Shooting with a truncated series for a linear-plus-cubic potential on the line

(a) A particle on the line has H = −d²/dx² + V with V = |x|³/10 + 4|x| (ħ²/2m = 1). E₀ is its lowest energy among odd states. Enclose E₀ with a few terms of a Taylor series.
(b) As in (a), with V = |x|³/5 + 4|x|.
(c) As in (a), with V = |x|³/2 + 4|x|.

(a) Writing ψ = xf(|x|) makes f a radial function in 3 dimensions, with ∇²f = f″ + 2f′/x and weight x². Below, x stands for |x|.

Solve (H − E)Pφ = 0 by a series P = Σcₙxⁿ with c₀ = 1, and cut it off, leaving (H − E)Pφ = Rφ. If P > 0 and R ≥ 0, Barta's inequality gives E₀ ≥ E. If R ≤ 0 up to a first zero of P, then Pφ cut off there is a trial state, and E₀ ≤ E.

With E = 5 and φ = e^(−x), n(n + 1)cₙ = 2ncₙ₋₁ − 6cₙ₋₂ + 4cₙ₋₃ + (1/10)cₙ₋₅. So c₁ = 2/2 = 1, c₂ = (4 − 6)/6 = −1/3, c₃ = (−2 − 6 + 4)/12 = −1/3 and c₄ = (−8/3 + 2 + 4)/20 = 1/6. Stopping there,
  P = x⁴/6 − x³/3 − x²/3 + x + 1 = (x − 2)²(x²/6 + x/3 + 1/12) + x²/4 + 2/3 > 0
  R = x⁷/60 − x⁶/30 + 19x⁵/30 − 67x⁴/30 + 73x³/30 = (1/60)x⁵(x − 1)² + (37/60)x³(x − 67/37)² + 913x³/2220 ≥ 0
so E₀ ≥ 5.

With E = 7 and φ = e^(−2x), n(n + 1)cₙ = 4ncₙ₋₁ − 11cₙ₋₂ + 4cₙ₋₃ + (1/10)cₙ₋₅. So c₁ = 4/2 = 2, c₂ = (16 − 11)/6 = 5/6 and c₃ = (10 − 22 + 4)/12 = −2/3. Stopping there,
  P(3) = 1 + 6 + 15/2 − 18 < 0
  −R = x⁶/15 − x⁵/12 + 37x⁴/15 − 323x³/30 + 71x²/6 = x²(x − 2)²(x²/15 + 11x/60 + 44/15) + 7x³/30 + x²/10 ≥ 0 up to x = 3
so E₀ ≤ 7.

So 5.00 ≤ E₀ ≤ 7.00, a gap of 33% of the height above the bottom of the well. Numerically (uncertified) E₀ ≈ 6.039. On the same scale the lower bound misses it by 17%, and the upper by 16%.

(b) With E = 11/2 and φ = e^(−x), n(n + 1)cₙ = 2ncₙ₋₁ − (13/2)cₙ₋₂ + 4cₙ₋₃ + (1/5)cₙ₋₅. So c₁ = 2/2 = 1, c₂ = (4 − 13/2)/6 = −5/12, c₃ = (−5/2 − 13/2 + 4)/12 = −5/12 and c₄ = (−10/3 + 65/24 + 4)/20 = 27/160. Stopping there,
  P = 27x⁴/160 − 5x³/12 − 5x²/12 + x + 1 = (x − 7/3)²(27x²/160 + 117x/343 + 9/49) + 2447x³/82320 + 1711x²/23520 > 0
  R = 27x⁷/800 − x⁶/12 + 71x⁵/120 − 2461x⁴/960 + 703x³/240 = x⁴(x − 2)²(27x/800 + 31/600) + (199/300)x³(x − 21/10)² + 379x⁴/24000 + 29x³/7500 ≥ 0
so E₀ ≥ 11/2 = 5.5.

With E = 8 and φ = e^(−2x), n(n + 1)cₙ = 4ncₙ₋₁ − 12cₙ₋₂ + 4cₙ₋₃ + (1/5)cₙ₋₅. So c₁ = 4/2 = 2, c₂ = (16 − 12)/6 = 2/3 and c₃ = (8 − 24 + 4)/12 = −1. Stopping there,
  P(3) = 1 + 6 + 6 − 27 < 0
  −R = x⁶/5 − 2x⁵/15 + 18x⁴/5 − 223x³/15 + 16x² = (1/5)x⁴(x − 1/3)² + (161/45)x²(x − 2)² + x²(76/45 − 5x/9) ≥ 0 up to x = 3
so E₀ ≤ 8.

So 5.50 ≤ E₀ ≤ 8.00, a gap of 41% of the height above the bottom of the well. Numerically (uncertified) E₀ ≈ 6.172. On the same scale the lower bound misses it by 11%, and the upper by 30%.

(c) With E = 6 and φ = e^(−3x/2), n(n + 1)cₙ = 3ncₙ₋₁ − (33/4)cₙ₋₂ + 4cₙ₋₃ + (1/2)cₙ₋₅. So c₁ = 3/2, c₂ = (9 − 33/4)/6 = 1/8, c₃ = (9/8 − 99/8 + 4)/12 = −29/48, c₄ = (−29/4 − 33/32 + 6)/20 = −73/640 and c₅ = (−219/128 + 319/64 + 1/2 + 1/2)/30 = 547/3840. Stopping there,
  P = 547x⁵/3840 − 73x⁴/640 − 29x³/48 + x²/8 + 3x/2 + 1 = (x − 2)²(547x³/3840 + 175x²/384 + 5x/8 + 1/4) + 23x³/960 + 53x²/96 > 0
  R = 547x⁸/7680 − 73x⁷/1280 + 257x⁶/960 − 8033x⁵/5120 + 14119x⁴/7680 = x⁵(x − 2)²(547x/7680 + 175/768) + (1717/1920)x⁴(x − 7/5)² + 603x⁵/25600 + 5481x⁴/64000 ≥ 0
so E₀ ≥ 6.

With E = 15/2 and φ = e^(−2x), n(n + 1)cₙ = 4ncₙ₋₁ − (23/2)cₙ₋₂ + 4cₙ₋₃ + (1/2)cₙ₋₅. So c₁ = 4/2 = 2, c₂ = (16 − 23/2)/6 = 3/4 and c₃ = (9 − 23 + 4)/12 = −5/6. Stopping there,
  P(3) = 1 + 6 + 27/4 − 45/2 < 0
  −R = 5x⁶/12 − 3x⁵/8 + 7x⁴/3 − 157x³/12 + 335x²/24 = x³(x − 5/3)²(5x/12 + 73/72) + (41/9)x²(x − 7/4)² + 29x³/648 + x²/144 ≥ 0 up to x = 3
so E₀ ≤ 15/2 = 7.5.

So 6.00 ≤ E₀ ≤ 7.50, a gap of 23% of the height above the bottom of the well. Numerically (uncertified) E₀ ≈ 6.517. On the same scale the lower bound misses it by 7.9%, and the upper by 15%.